Consistent marginals for a spin-½ chain of period two with XIZ, XX and Z terms

Each cell n ∈ ℤ has two spins ½, with Pauli matrices (Xₙ, Yₙ, Zₙ) and (X′ₙ, Y′ₙ, Z′ₙ), and

H = Σₙ [−XₙZₙ₊₁ − X′ₙXₙ₊₁ + 2 Zₙ].

Bound the ground-state energy per cell, e, by requiring a cluster's density matrix to look translation invariant.

Gaps and percentages come from the printed, rounded numbers, unless stated otherwise.

On the consecutive sites 1, 1′, 2, 2′, 3 (written 1…3), sharing each term equally among its copies gives

K = −(1/2) (X₁Z₂ + X₂Z₃ + X′₁X₂ + X′₂X₃) + (2/3) (Z₁ + Z₂ + Z₃),

whose translates add up to H. The lowest of the 32 levels of K is −2.75424. So e ≥ −2.7543 (bounds are verified and rounded outwards). Averaged over translations, the true state has the same reduced density matrix (marginal) on sites 1, 1′, 2 and on 2, 2′, 3, and minimizing ⟨K⟩ under that condition raises the bound to −2.7044. To see what matters, each row below requires one more operator to have the same mean on all its copies in the cluster. Each was picked for its gain and simplicity, from up to 13 tried at that step.

operator | copies' means in the previous optimal density matrix | e ≥ | part of the full gain so far | lost if only this row is dropped (from unrounded values)
Zₙ | −0.90, −0.64, −0.89 | −2.71141 | 86% | 22%
X′ₙXₙ₊₁ | 0.571, 0.585 | −2.7078 | 93% | 7%
Xₙ | −0.59, −0.57, 0.00 | −2.7044 | 100% | 7%

The multipliers of these conditions add terms that cancel between translates. Rounded, they give the certificate

K′ = −0.5 X₁Z₂ − 0.5 X₂Z₃ − 0.96 X′₁X₂ − 0.04 X′₂X₃ + 0.08 Z₁ + 2.1 Z₂ − 0.18 Z₃ − 0.34 X₁ + 0.34 X₂.

The lowest of the 32 levels of K′ is −2.7051. So e ≥ −2.7051. The last row's −2.7044 uses the multipliers before rounding, in a separate certificate.

On sites 1…4, equal shares give −2.73953, and equal marginals on 1…3 and on 2…4 give −2.70279.

operator | copies' means in the previous optimal density matrix | e ≥ | part of the full gain so far | lost if only this row is dropped (from unrounded values)
Zₙ | −0.90, −0.71, −0.74, −0.89 | −2.70847 | 85% | 21%
Xₙ | −0.58, −0.57, −0.58, 0.00 | −2.70709 | 88% | 5%
XₙZₙ₊₁ | 0.531, 0.501, 0.531 | −2.70532 | 93% | 8%
X′ₙXₙ₊₁ | 0.576, 0.576, 0.585 | −2.70295 | 99.6% | 6%

Rounded, the multipliers of these conditions give

K″ = −0.26 X₁Z₂ − 0.5 X₂Z₃ − 0.24 X₃Z₄ − 0.7 X′₁X₂ − 0.3 X′₂X₃ + 0.02 Z₁ + 1.14 Z₂ + 0.95 Z₃ − 0.11 Z₄ − 0.19 X₁ − 0.18 X₂ + 0.37 X₃.

The cluster also holds site 3′, which this operator leaves free but the sectors count. The lowest of the 128 levels of K″ is −2.7040905. So e ≥ −2.70410. The last row's −2.70295 uses the multipliers before rounding, and the full −2.70279 uses all the conditions, in separate certificates.

Matrix-product states of bond dimension χ give e ≤ −2.70260 (χ = 2 to 32). The best product state found has −2.68175, so the correlation energy is about 0.02085. The table's three lower bounds impose no condition, equal means for the terms of H, and equal marginals. The gap from the third to −2.70260 is given relative to the correlation energy.

best cluster tried of each length | states | no condition | terms of H | marginals | gap | time
1, 1′, 2 | 8 | −2.733 | −2.733 | −2.733 | 146% | 0.02 s
1…2′ | 16 | −2.733 | −2.733 | −2.733 | 146% | 0.02 s
1…3 | 32 | −2.7543 | −2.7077 | −2.7044 | 8.6% | 0.02 s
1…3′ | 64 | −2.7543 | −2.7077 | −2.7044 | 8.6% | 0.06 s
1…4 | 128 | −2.73953 | −2.7047 | −2.70279 | 0.91% | 0.4 s
1…4′ | 256 | −2.73953 | −2.7047 | −2.70279 | 0.91% | 4 s

Hence −2.70279 ≤ e ≤ −2.70260. The lower bound comes from the marginals on sites 1…4, by a separate certificate that is not printed. On sites 1…4′, operators outside H close 91% of the gap left at −2.7047.

uncertified mean | optimum on 5 spins | on 8 | trial state
XₙZₙ₊₁ | 0.517 | 0.512 | 0.512
X′ₙXₙ₊₁ | 0.577 | 0.577 | 0.577
Zₙ | −0.805 | −0.807 | −0.807
Xₙ | −0.577 | −0.577 | −0.577

The optimum has entropy under 0.01 bits on sites 1…3 but 0.04 on 1, 1′, 2, a drop that no translation-invariant state can have. On 1…4′ the drop is 0.038 bits.

With coefficient g on O = Zₙ, equal marginals within sites 1…4 and freshly optimized trial states with χ ≤ 16 give:

g | e ≥ | e ≤ | product state | gap | ⟨O⟩ at the optimum | in the trial state
0.5 | −1.61986 | −1.61891 | −1.58106 | 2.5% | −0.613 | −0.614
1 | −1.94756 | −1.94693 | −1.91421 | 1.9% | −0.694 | −0.695
2 | −2.70279 | −2.70260 | −2.68175 | 0.91% | −0.807 | −0.807
3 | −3.545549 | −3.545505 | −3.532952 | 0.35% | −0.873 | −0.873
4 | −4.440346 | −4.440333 | −4.432668 | 0.17% | −0.913 | −0.913